Building a superpotential for a cored Dehnen halo, one function at a time

In the continuum in three dimensions, H = −½∇² + V(r) (ħ = 1, unit mass), with V(r) = −0.5(1 + 2r)/(1 + r)². Bound the lowest level E with ℓ = 2 and with ℓ = 4 by factorizing H. Errors are relative to the binding energy.

Bounds are rounded outwards (lower ones down, upper ones up). Errors come from the printed numbers, unless stated otherwise.

For ℓ = 2 and any φ(r), let A = d/dr − 3/r + φ. On reduced radial functions H = ½A†A + L, where L = V + ½(φ′ + 6φ/r − φ²), so E ≥ inf L (Barta), as A†A ≥ 0. If the solution of Au = 0 has a finite norm and energy, it gives the upper bound ⟨L⟩. Maximizing inf L is a convex problem. Of 27 candidate terms, each step adds the one that does best and can be rounded and proved in interval arithmetic, with near ties going to the shorter formula. A few of the others, picked by rank, are compared with it, using unrounded and uncertified optima. The tables give each step's bounds, L at a few radii, and the time to round and prove the lower bound. Errors are measured from the middle of the node count's interval.

1. Alone, a constant leaves an error of 3.4%. Using 1/(50 + r) instead would make it 2.6 times as large, and using e^(−0.02r) instead would make it 2.9 times as large. With φ = 0.26, L = 0.78/r − 0.0338 − 0.5/(1 + r)² − r/(1 + r)² ≥ −0.0428, tightest at r ≈ 12. Here u = r³ exp(−0.26r).
2. Adding r/√(100 + r²) removes 93% of the error. That gain would be 95% as large with e^(−0.2r), 82% with 1/(5 + r) and under 1% with 1/r. With φ = 0.18 + 0.0956r/√(100 + r²), L = 0.54/r − 0.0162 + 0.3346/√(100 + r²) − 0.017208r/√(100 + r²) − 0.5/(1 + r)² − r/(1 + r)² − 0.00456968r²/(100 + r²) − 0.0478r²/(100 + r²)^(3/2) ≥ −0.041511, tightest at r ≈ 7.5 and 17. Here u = r³ exp(−0.18r − 0.0956√(100 + r²)).
3. Adding r/√(25 + r²) removes 22% of the error. That gain would be 83% as large with r/(400 + r²), 29% with 1/(5 + r) and under 1% with 1/r. With φ = 0.15 + 0.074r/√(100 + r²) + 0.0498r/√(25 + r²), φ′ = 7.4/(100 + r²)^(3/2) + 1.245/(25 + r²)^(3/2) and L ≥ −0.041489, tightest at r ≈ 15.
4. Adding r/(100 + r²) removes 90% of the error. That gain would be 97% as large with r/√(400 + r²). With φ = 0.115 + 0.031r/√(100 + r²) + 0.1385r/√(25 + r²) − 0.2852r/(100 + r²), φ′ = 3.1/(100 + r²)^(3/2) + 3.4625/(25 + r²)^(3/2) + 0.2852(10 + r)(r − 10)/(100 + r²)² and L ≥ −0.0414196, tightest at r ≈ 5.1, 10 and 19.

A validated node count gives −0.0414122301 < E < −0.0414122300.
step | lower | error | upper | error | L(4) | L(8.7) | L(13) | L(19) | L(30) | time
1 | −0.0428 | 3.4% | −0.04129 | 0.30% | −0.0188 | −0.0419 | −0.0427 | −0.0415 | −0.0395 | 9 ms
2 | −0.041511 | 0.24% | −0.0414097 | 0.0061% | −0.03777 | −0.041483 | −0.041480 | −0.041495 | −0.041155 | 40 ms
3 | −0.041489 | 0.19% | −0.04141139 | 0.0020% | −0.03998 | −0.041433 | −0.041478 | −0.041420 | −0.040934 | 90 ms
4 | −0.0414196 | 0.018% | −0.041412176 | 0.00013% | −0.041301 | −0.0414173 | −0.0414173 | −0.0414195 | −0.0413859 | 0.2 s

Refitting without one term multiplies the final unrounded error by 940 (a constant), 10 (r/√(100 + r²)), 14 (r/√(25 + r²)) and 10 (r/(100 + r²)). At step 4 the dual optimum (uncertified), the lowest-energy distribution that these terms can't rule out, puts probabilities 0.056, 0.534 and 0.410 at r ≈ 5.01, 10.4 and 18.9. Its ⟨r⟩ ≈ 13.6 and ⟨V⟩ ≈ −0.0734 compare with the true 13.6 and −0.0734.

For ℓ = 4, L = V + ½(φ′ + 10φ/r − φ²).

1. Alone, a constant leaves an error of 1.0%. Using 1/(100 + r) instead would make it 5.0 times as large, and using e^(−0.01r) instead would make it 6.1 times as large. With φ = 0.18, L = 0.9/r − 0.0162 − 0.5/(1 + r)² − r/(1 + r)² ≥ −0.01795, tightest at r ≈ 28. Here u = r⁵ exp(−0.18r).
2. Adding r/√(400 + r²) removes 95% of the error. That gain would be 93% as large with r e^(−0.02r). With φ = 0.15 + 0.0347r/√(400 + r²), L = 0.75/r − 0.01125 + 0.19085/√(400 + r²) − 0.005205r/√(400 + r²) − 0.5/(1 + r)² − r/(1 + r)² − 0.000602045r²/(400 + r²) − 0.01735r²/(400 + r²)^(3/2) ≥ −0.0177772, tightest at r ≈ 18 and 34. Here u = r⁵ exp(−0.15r − 0.0347√(400 + r²)).
3. Adding r e^(−0.0004r²) removes 34% of the error. That gain would be 49% as large with r/(2500 + r²). With φ = 0.1496 + 0.0366r/√(400 + r²) − 0.0000543r e^(−0.0004r²), φ′ = 14.64/(400 + r²)^(3/2) + 0.00000004344(r² − 1250)e^(−0.0004r²) and L ≥ −0.0177743, tightest at r ≈ 19 and 35.

A validated node count gives −0.0177687603 < E < −0.0177687601.
step | lower | error | upper | error | L(10) | L(22) | L(30) | L(40) | L(60) | time
1 | −0.01795 | 1.0% | −0.0177618 | 0.039% | −0.01298 | −0.01782 | −0.01794 | −0.01779 | −0.01746 | 10 ms
2 | −0.0177772 | 0.047% | −0.017768704 | 0.00032% | −0.017095 | −0.0177737 | −0.0177753 | −0.0177728 | −0.0177181 | 40 ms
3 | −0.0177743 | 0.031% | −0.017768711 | 0.00028% | −0.017109 | −0.0177718 | −0.0177730 | −0.0177732 | −0.0177675 | 60 ms

At step 3 the dual optimum (uncertified), the lowest-energy distribution that these terms can't rule out, puts probabilities 0.298, 0.683 and 0.019 at r ≈ 19.0, 34.6 and 80.5. Its ⟨r⟩ ≈ 30.8 and ⟨V⟩ ≈ −0.0337 compare with the true 30.7 and −0.0337.

These factorizations alone put the excitation energy between 0.023637 and 0.023651.